Exactly solvable pieces for the spin-1 Heisenberg model on the rectangular lattice, J = (1, 1/3)

Spins 1 sit on the infinite rectangular lattice (a square lattice of coupled chains). Its 2D cell has one site (A), and A(1,0) is A shifted by (1,0) cells. Each cell's two bonds form two symmetry classes:
class 1, J₁ = 1: A–A(1,0) (making chains)
class 2, J₂ = 1/3: A–A(0,1) (making chains)
H = Σ J Sᵢ·Sⱼ counts each bond once, with ħ = 1. Bound the ground-state energy per site, e.

Decimal bounds are rounded outwards (lower ones down, upper ones up). Gaps and percentages come from the printed numbers.

Let cₖ be the mean of ⟨S·S⟩ over class k. The classes have 1 and 1 bonds per site, so e = c₁ + (1/3)c₂. An operator inequality on a small piece, averaged over its symmetry copies, constrains c₁ and c₂ in any state. Minimizing e under such constraints gives a lower bound. A piece's sites are numbered as listed, and a sum of spins shares its letter with its quantum number.

Single bonds allow −2 ≤ c₁, c₂ ≤ 1, so e ≥ −8/3, with the optimum c = (−2, −2).

Stars.
(a) On the two-arm star {A, A(1,0), A(−1,0)}, K = S₂+S₃ and T = S₁+K give S₁·K = (1/2)T(T+1) − (1/2)K(K+1) − 1, with minimum −3 at (K, T) = (2, 1) (next −2 at (1, 0), then −1 at (1, 1) and (2, 2)). Its two bonds of class 1 give 2c₁ ≥ −3, which the last optimum's −4 violates.
(b) On the three-arm star {A, A(1,0), A(−1,0), A(0,1)}, K = S₂+S₃+S₄ and T = S₁+K give S₁·K = (1/2)T(T+1) − (1/2)K(K+1) − 1, with minimum −4 at (K, T) = (3, 2) (next −3 at (2, 1), then −2 at (1, 0)). Its bonds 1–2, 1–3 (class 1) and 1–4 (class 2) give 2c₁ + c₂ ≥ −4, which the last optimum's −6 violates.
By (a) and (b), e = (1/6)(2c₁) + (1/3)(2c₁ + c₂) ≥ −1/2 − 4/3 = −11/6, now at c = (−3/2, −1).

Complete multipartite pieces.
(c) On the square {A, A(1,1), A(1,0), A(0,1)} (opposite corners first), K = S₁+S₂, L = S₃+S₄ and T = K+L give K·L = (1/2)T(T+1) − (1/2)L(L+1) − (1/2)K(K+1), with minimum −6 at (K, L, T) = (2, 2, 0) (next −5 at (2, 2, 1)). Its bonds 1–3, 2–4 (class 1) and 1–4, 2–3 (class 2) give 2c₁ + 2c₂ ≥ −6, which the last optimum's −5 satisfies.
They gain nothing, as c = (−3/2, −1) still satisfies the one inequality kept for these pieces.

Trial states give upper bounds.
Put A up, reversing with each step along the first or second axis. Then 1 of 1 and 1 of 1 bonds are antiparallel, so c = (−1, −1) and e ≤ −4/3 < −1.3333.
On each antiparallel bond of class 1, with i up and j down, now apply exp(−2iθ SˣᵢSʸⱼ), and write s = sin θ, u = cos θ. These gates commute, and a partner of spin S shortens a site's mean spin by u^(2S). Summing 2S over a site's partners gives m = 4. With g = uᵐ⁻¹, a gated bond's ⟨S·S⟩ is multiplied by gᵢgⱼ + s(gᵢ + gⱼ), and any other's by u^(2S) for each partner that its ends don't share:
  c₁ = −u⁶ − 2su³
  c₂ = −u⁸
At s = 0.21, c ≈ (−1.26597, −0.83493) and e ≤ −1.5442.

Each row keeps the pieces above it, except in the last column. Gaps run from the exact fractions above to the −1.5442 of the gated state, relative to its magnitude.
pieces added | inequalities kept for these pieces (the strongest for each left side) | e ≥ | gap | e ≥ from these and single bonds
single bonds | 4 | −2.6667 | 73% | −2.6667
stars | 5 | −1.8334 | 19% | −1.8334
complete multipartite pieces | 1 | −1.8334 | 19% | −2.3334
The last column also rests on:
  for complete multipartite pieces, e = (2/3)c₁ + (1/6)(2c₁ + 2c₂) ≥ −4/3 − 1 = −7/3
Of the inequalities kept in all rows together, three aren't printed above, as no bound in the table needs them.

So −1.8334 ≤ e ≤ −1.5442. The gated state leaves slack 0.4681 in (a) and 0.6331 in (b). Multiplied by 1/6 and 1/3, that is 27% and 73% of the gap of 0.2892. With e ≤ −1.5442, the inequalities above force −1.500 ≤ c₁ ≤ −0.877; c₂ ≤ −0.132.

Varying J₂ alone also uses:
  c₁ + 2c₂ ≥ −4, from equal weights on the three-arm star {A, A(1,0), A(0,1), A(0,−1)}
  2c₁ + 2c₂ ≥ −5, from equal weights on the four-arm star {A, A(1,0), A(−1,0), A(0,1), A(0,−1)}
The bound is then a broken line:
J₂ | optimal c | e ≥
0 to 1 | (−3/2, −1) | −3/2 − J₂
1 to 2 | (−1, −3/2) | −1 − (3/2)J₂